Local energies for the spin-1/2 XXZ model on a graph of seven sites and nine bonds

The bonds ⟨ij⟩ are 1–2, 2–3, 2–4, 3–4, 3–5, 3–6, 4–5, 4–6, 6–7. H = Σ J [Δ SᵢᶻSⱼᶻ − SᵢˣSⱼˣ − SᵢʸSⱼʸ], in the sector whose total Sᶻ is N below its maximum. Enclose the lowest eigenvalue E₀ for
  (a) N = 2; J = 8 on 3–5, 4–5 and 4 elsewhere; Δ = 1
  (b) N = 2; J = 4; Δ = 4
  (c) N = 2; J = 4; Δ = 2

Bounds are rounded outwards (lower ones down, upper ones up). Percentages come from the rounded numbers as printed.

(a) No off-diagonal element is positive, so by Perron–Frobenius some ground state is nonnegative and has every symmetry. Up to the site permutations (3 4) and (1 7)(2 6), the amplitudes (with their weights) are ψ₁ on ↓↓↑↑↑↑↑ (2), ψ₂ on ↓↑↓↑↑↑↑ (4), ψ₃ on ↓↑↑↑↓↑↑ (2), ψ₄ on ↓↑↑↑↑↓↑ (2), ψ₅ on ↓↑↑↑↑↑↓ (1), ψ₆ on ↑↓↓↑↑↑↑ (4), ψ₇ on ↑↓↑↑↓↑↑ (2), ψ₈ on ↑↓↑↑↑↓↑ (1), ψ₉ on ↑↑↓↓↑↑↑ (1), ψ₁₀ on ↑↑↓↑↓↑↑ (2). The weight w counts the configurations that share an amplitude. H is symmetric for the squared norm Σ wψ², and ⟨H⟩ = Σ wψ(Hψ)/Σ wψ². On the amplitudes, H acts as
  (Hψ)₁ = 7ψ₁ − 4ψ₂
  (Hψ)₂ = −2ψ₁ − 3ψ₂ − 4ψ₃ − 2ψ₄ − 2ψ₆
  (Hψ)₃ = −8ψ₂ + ψ₃ − 2ψ₇
  (Hψ)₄ = −4ψ₂ + 3ψ₄ − 2ψ₅ − 2ψ₈
  (Hψ)₅ = −4ψ₄ + 7ψ₅
  (Hψ)₆ = −2ψ₂ − 3ψ₆ − 4ψ₇ − 2ψ₈ − 2ψ₉
  (Hψ)₇ = −2ψ₃ − 8ψ₆ − 3ψ₇ − 4ψ₁₀
  (Hψ)₈ = −4ψ₄ − 8ψ₆ − ψ₈
  (Hψ)₉ = −8ψ₆ − 5ψ₉ − 8ψ₁₀
  (Hψ)₁₀ = −4ψ₇ − 4ψ₉ − ψ₁₀
The row sums are 3, −13, −9, −5, 3, −13, −17, −13, −21, −9, so E₀ ≥ −21 (Gershgorin).

For any positive ψ, the lowest level is a weighted average of the entry-by-entry ratios Hψ/ψ, as the overlap of ψ with that nonnegative ground state shows. So the least ratio is a lower bound (Barta), while ⟨H⟩ is an upper bound. ψ = (1, 2, 2, 1, 1, 3, 3, 2, 4, 2) gives Hψ = (−1, −24, −20, −11, 3, −37, −45, −30, −60, −30), with ratios of about −1, −12, −10, −11, 3, −12.33, −15, −15, −15, −15. The least gives E₀ ≥ −15, and ⟨H⟩ = (−2 − 192 − 80 − 22 + 3 − 444 − 270 − 60 − 240 − 120)/(2 + 16 + 8 + 2 + 1 + 36 + 18 + 4 + 16 + 8) = −1427/111 ≤ −12.8558.

ψ = (1, 4, 4, 2, 1, 10, 12, 7, 19, 10) gives Hψ = (−9, −54, −52, −26, −1, −138, −164, −95, −255, −134), with ratios of about −9, −13.5, −13, −13, −1, −13.8, −13.67, −13.57, −13.42, −13.4. The least gives E₀ ≥ −69/5 = −13.8, and ⟨H⟩ = (−18 − 864 − 416 − 104 − 1 − 5520 − 3936 − 665 − 4845 − 2680)/(2 + 64 + 32 + 8 + 1 + 400 + 288 + 49 + 361 + 200) ≤ −13.5580.

Hence −13.8 ≤ E₀ ≤ −13.5580, a gap of 2.8% of the trial energy's depth below the best unsymmetrized configuration (at −5). Numerically (uncertified) E₀ ≈ −13.5692, so the lower bound has 95% of the slack.

(b) Now
  (Hψ)₁ = 20ψ₁ − 4ψ₂
  (Hψ)₂ = −2ψ₁ − 6ψ₂ − 2ψ₃ − 2ψ₄ − 2ψ₆
  (Hψ)₃ = −4ψ₂ + 12ψ₃ − 2ψ₇
  (Hψ)₄ = −4ψ₂ + 4ψ₄ − 2ψ₅ − 2ψ₈
  (Hψ)₅ = −4ψ₄ + 20ψ₅
  (Hψ)₆ = −2ψ₂ − 6ψ₆ − 2ψ₇ − 2ψ₈ − 2ψ₉
  (Hψ)₇ = −2ψ₃ − 4ψ₆ − 4ψ₇ − 4ψ₁₀
  (Hψ)₈ = −4ψ₄ − 8ψ₆ − 12ψ₈
  (Hψ)₉ = −8ψ₆ − 12ψ₉ − 4ψ₁₀
  (Hψ)₁₀ = −4ψ₇ − 2ψ₉ + 2ψ₁₀
The row sums are 16, −14, 6, −4, 16, −14, −14, −24, −24, −4, so E₀ ≥ −24.

ψ = (1, 1, 1, 1, 1, 2, 2, 4, 4, 1) gives Hψ = (16, −16, 4, −10, 16, −34, −22, −68, −68, −14), with ratios 16, −16, 4, −10, 16, −17, −11, −17, −17, −14. The least gives E₀ ≥ −17, and ⟨H⟩ = (32 − 64 + 8 − 20 + 16 − 272 − 88 − 272 − 272 − 28)/(2 + 4 + 2 + 2 + 1 + 16 + 8 + 16 + 16 + 2) = −320/23 ≤ −13.9130.

ψ = (1, 3, 1, 3, 1, 9, 5, 19, 20, 4) gives Hψ = (8, −46, −10, −40, 8, −148, −74, −312, −328, −52), with ratios of about 8, −15.33, −10, −13.33, 8, −16.44, −14.8, −16.42, −16.4, −13. The least gives E₀ ≥ −148/9 ≥ −16.4445, and ⟨H⟩ = (16 − 552 − 20 − 240 + 8 − 5328 − 740 − 5928 − 6560 − 416)/(2 + 36 + 2 + 18 + 1 + 324 + 50 + 361 + 400 + 32) = −9880/613 ≤ −16.1174.

Hence −16.4445 ≤ E₀ ≤ −16.1174, a gap of 7.9% of the trial energy's depth below the best unsymmetrized configuration (at −12). Numerically E₀ ≈ −16.2089, so the lower bound has 72% of the slack.

(c) Now
  (Hψ)₁ = 10ψ₁ − 4ψ₂
  (Hψ)₂ = −2ψ₁ − 4ψ₂ − 2ψ₃ − 2ψ₄ − 2ψ₆
  (Hψ)₃ = −4ψ₂ + 6ψ₃ − 2ψ₇
  (Hψ)₄ = −4ψ₂ + 2ψ₄ − 2ψ₅ − 2ψ₈
  (Hψ)₅ = −4ψ₄ + 10ψ₅
  (Hψ)₆ = −2ψ₂ − 4ψ₆ − 2ψ₇ − 2ψ₈ − 2ψ₉
  (Hψ)₇ = −2ψ₃ − 4ψ₆ − 2ψ₇ − 4ψ₁₀
  (Hψ)₈ = −4ψ₄ − 8ψ₆ − 6ψ₈
  (Hψ)₉ = −8ψ₆ − 6ψ₉ − 4ψ₁₀
  (Hψ)₁₀ = −4ψ₇ − 2ψ₉
The row sums are 6, −12, 0, −6, 6, −12, −12, −18, −18, −6, so E₀ ≥ −18.

ψ = (1, 2, 1, 2, 1, 4, 3, 6, 6, 2) gives Hψ = (2, −24, −8, −18, 2, −50, −32, −76, −76, −24), with ratios of about 2, −12, −8, −9, 2, −12.5, −10.67, −12.67, −12.67, −12. The least gives E₀ ≥ −38/3 ≥ −12.6667, and ⟨H⟩ = (4 − 192 − 16 − 72 + 2 − 800 − 192 − 456 − 456 − 96)/(2 + 16 + 2 + 8 + 1 + 64 + 18 + 36 + 36 + 8) = −2274/191 ≤ −11.9057.

ψ = (1, 5, 2, 4, 1, 11, 7, 17, 17, 5) gives Hψ = (−10, −56, −22, −48, −6, −136, −82, −206, −210, −62), with ratios of about −10, −11.2, −11, −12, −6, −12.36, −11.71, −12.12, −12.35, −12.4. The least gives E₀ ≥ −62/5 = −12.4, and ⟨H⟩ = (−20 − 1120 − 88 − 384 − 6 − 5984 − 1148 − 3502 − 3570 − 620)/(2 + 100 + 8 + 32 + 1 + 484 + 98 + 289 + 289 + 50) ≤ −12.1522.

Hence −12.4 ≤ E₀ ≤ −12.1522, a gap of 4.0% of the trial energy's depth below the best unsymmetrized configuration (at −6). Numerically E₀ ≈ −12.1716, so the lower bound has 92% of the slack.